Delsarte–Yudin and Cohn–Woo three-point bounds for 38 particles on the sphere S³ with the long-range repulsion −r

N = 38 classical particles lie on the unit sphere in ℝ⁴, and r is the chord between two. The energy E sums −r over all 703 pairs, and E₀ is its minimum.

Bounds are rounded outwards (lower ones down, upper ones up). The percentages that pairs and triples leave or close come from the printed bounds.

With t = x·y = 1 − r²/2, a pair has f(t) = −(2 − 2t)^(1/2). The zonal polynomials of S³ are P₁ = t, P₂ = (4t² − 1)/3, P₃ = 2t³ − t, P₄ = (16t⁴ − 12t² + 1)/5, P₅ = (16t⁵ − 16t³ + 3t)/3, P₆ = (64t⁶ − 80t⁴ + 24t² − 1)/7, P₇ = 16t⁷ − 24t⁵ + 10t³ − t, … By the addition theorem, each structure factor S_k = 1 + (1/19) Σ_pairs P_k(t) is a sum of squares. For h = Σ c_k P_k,
E = 722 c₀ − 19 h(1) + Σ_pairs (f − h) + 19 Σ_(k≥1) c_k S_k,
so E₀ ≥ 722 c₀ − 19 h(1) if h ≤ f and c₁, c₂, … ≥ 0.

Where should h touch f? The uniform moments are ⟨t^j⟩ = 0, 1/4, 0, 1/8, 0, 5/64, 0, … If S₁ to S_m vanished, a particle's 37 partners would have Σ t^j = 38⟨t^j⟩ − 1 = −1, 17/2, −1, 15/4, −1, 63/32, −1, … up to j = m. Rule m, the Gauss or Radau quadrature for these sums, puts w partners at each root t of a polynomial. As f's derivatives are nonnegative, its Hermite interpolant there is an h ≤ f. Each has c_k ≥ 0, and proves E₀ ≥ 19 Σ w f. The last column is the rule's own 1 + Σ w P_(m+1)(t), which no real configuration can make negative. All entries are calculated from the unrounded t and w.
m | polynomial | t (w) | f(t) | lower bound | S_(m+1)
1 | 37t + 1 | −1/37 (37) | −1.433 | −1007.6 | −11
2 | (t + 1)(24t − 5) | −1 (7.21), 5/24 (29.79) | −2.000, −1.258 | −986.15 | −12
3 | 22t² + 2t − 5 | −0.524 (17.79), 0.433 (19.21) | −1.746, −1.064 | −978.69 | −5.5
4 | (t + 1)(30t² − 6t − 5) | −1 (2.45), −0.320 (19.66), 0.520 (14.89) | −2.000, −1.625, −0.9795 | −977.203 | −5.1
5 | 24t³ + 6t² − 10t − 1 | −0.738 (8.13), −0.097 (17.43), 0.585 (11.43) | −1.864, −1.481, −0.9115 | −976.620 | −1.8
6 | (t + 1)(144t³ + 6t² − 54t − 1) | −1 (0.89), −0.624 (9.78), −0.018 (15.85), 0.601 (10.47) | −2.000, −1.802, −1.427, −0.8930 | −976.5329 | 0.66
At m = 7, 64t⁴ + 80t³ − 18t² − 30t − 1 has a root outside (−1, 1). Rule 6 has S₈ = 6.3, S₉ = −0.52, S₁₀ = −0.82, S₁₁ = 0.33, S₁₂ = 1.8. Imposing S_k ≥ 0 up to k = 22 gives −976.5229.

For an explicit h of degree 6, round the nodes to −1, −0.6, −0.6, 0, 0, 0.6, 0.6 (doubled where h is tangent). Calculated unrounded and shown to 7 decimals, f's divided differences are
order 0: −2, −1.7888544, −1.7888544, −1.4142136, −1.4142136, −0.8944272, −0.8944272
order 1: 0.527864, 0.559017, 0.6244014, 0.7071068, 0.8663106, 1.118034
order 2: 0.0778824, 0.108974, 0.1378424, 0.2653397, 0.4195389
order 3: 0.0310916, 0.048114, 0.1062478, 0.2569987
order 4: 0.0170224, 0.0484448, 0.1256257
order 5: 0.019639, 0.0643174
order 6: 0.027924
h = −2 + 0.527864(t + 1) + 0.0778824(t + 1)(t + 0.6) + 0.0310916(t + 1)(t + 0.6)² + 0.0170224(t + 1)(t + 0.6)²t + 0.019639(t + 1)(t + 0.6)²t² + 0.027924(t + 1)(t + 0.6)²t²(t − 0.6)
= −1.4142136 + 0.7071068t + 0.1738773t² + 0.0830935t³ + 0.06693t⁴ + 0.0643174t⁵ + 0.027924t⁶
= −1.3601964 + 0.7687527 P₁ + 0.1798365 P₂ + 0.0737055 P₃ + 0.0318234 P₄ + 0.0120595 P₅ + 0.0030542 P₆.
Here f − h = (t + 1)(t + 0.6)²t²(t − 0.6)² f⁽⁷⁾(ξ)/5040 ≥ 0, h(1) = −0.290965 and E₀ ≥ −976.534.

Could real particles follow rule 6? Call its shells A, B, C, D. The polynomials ℓ_a = Σ ℓ_ak P_k that are 1 on shell a and 0 on the others are −0.0059 − 0.2118 P₁ − 0.0529 P₂ − 0.8471 P₃, 0.3341 − 0.3365 P₁ + 1.1219 P₂ + 1.7926 P₃, 0.3246 − 0.4008 P₁ − 2.082 P₂ − 1.3566 P₃, 0.3472 + 0.9492 P₁ + 1.0131 P₂ + 0.4111 P₃. Sums of their products would be uniform averages, so a pair in shell c, at t, would carry 38 Σ ℓ_ak ℓ_bk P_k(t)/n_k − ℓ_a(1)δ_bc − ℓ_b(1)δ_ac triangles with the other sides a and b, where n_k = 1, 4, 9, 16 counts harmonics. The table uses the unrounded t and ℓ, and takes each triangle on one of its sides.
ab on c | Gram determinant | count
AA on A | −4 | 0.118
AB on A | −2.639 | −0.308
AC on A | −1.037 | 0.372
AD on A | −0.159 | −0.288
BB on A | −1.56 | 0.849
BC on A | −0.413 | −1.248
BD on A | −0.001 | 10.491
CC on A | −0.001 | 16.409
CD on A | −0.34 | 0.316
DD on A | −1.446 | −0.046
BB on B | −0.657 | −0.214
BC on B | 0.205 | 4.202
BD on B | 0.328 | 4.718
CC on B | 0.609 | 7.066
CD on B | 0.262 | 4.696
DD on B | −0.564 | 0.1
CC on C | 0.999 | 4.994
CD on C | 0.638 | 4.569
DD on C | 0.263 | 2.987
DD on D | 0.35 | 4.863
The count is negative for AB on A, AD on A, BC on A, DD on A and BB on B. The count is positive, although a negative determinant forbids the triangle, for AA on A, AC on A, BB on A, BD on A, CC on A, CD on A and DD on B.

For three distinct particles x, y, z let u = x·y, v = x·z, p = y·z − uv and q = (1 − u²)(1 − v²). The zonal polynomials of the azimuths about x become Q₀ = 1, Q₁ = p, Q₂ = (3p² − q)/2, Q₃ = (5p³ − 3pq)/2, Q₄ = (35p⁴ − 30p²q + 3q²)/8, Q₅ = (63p⁵ − 70p³q + 15pq²)/8, … Averaged over triples, M_k[i, j] = 36⟨u^i v^j Q_k⟩ + ⟨u^(i+j) (1 − u²)^k⟩ is positive semidefinite, by the same addition theorem, and the Gram determinant requires q ≥ p². A semidefinite program adds this up to total degree D, and interval arithmetic verifies its bound.
D | moments | nearest shells t (w) with w > 0.06, uncertified | lower bound | seconds
12 | 101 | …, −0.96 (0.4), −0.65 (8.5), −0.23 (5.2), 0.04 (12.1), 0.6 (10.2) | no gain | 1.2
14 | 146 | …, −0.27 (3.6), −0.02 (10.2), 0.12 (3.6), 0.6 (9.7), 0.66 (0.4) | −976.5182 | 4.2
16 | 203 | …, −0.51 (2.6), −0.18 (6.4), 0.07 (10.4), 0.43 (0.3), 0.61 (9.7) | −976.5093 | 12

The best of 1000 numerical descents has, numerically, 5 kinds of site (12 + 8 + 6 + 6 + 6), with t from −1 to 0.700. Its verified energy gives −976.5093 ≤ E₀ ≤ −976.4761. Random positions average −954.76, so the correlation energy (the amount that the upper bound saves) is 21.72. Pairs alone leave 0.22% of the correlation energy. Triples close 0% of that at D = 12, 10.0% at D = 14 and 29.1% at D = 16, leaving 0.15%.

At D = 16 the gain over pairs (uncertified) falls to 34% without M₁, 55% without M₂, 44% without M₃, 85% without M₄ and 95% without M₅. It stays above 95% without any one of q ≥ p² and M₀. These tests don't cover the other constraints. S₁ to S₁₀ are 0, 0, 0, 0, 0, 0.083, 1.3, 4.3, 0.62, 0 in the relaxed optimum (where 0 means under 10⁻⁴) and 0, 8.0×10⁻⁵, 0.00013, 0.012, 0.0026, 0.12, 1.8, 3.4, 0.49, 0.53 in the trial. On the trial, the certificate's slack comes from penalized triangles (48%), M₄ (14%), the S_k (10%), M₂ (10%), M₃ (9%) and smaller terms (9%). No pair's slack can exceed the gap, so interval bounds on it show that a ground state has every r ≥ 0.21.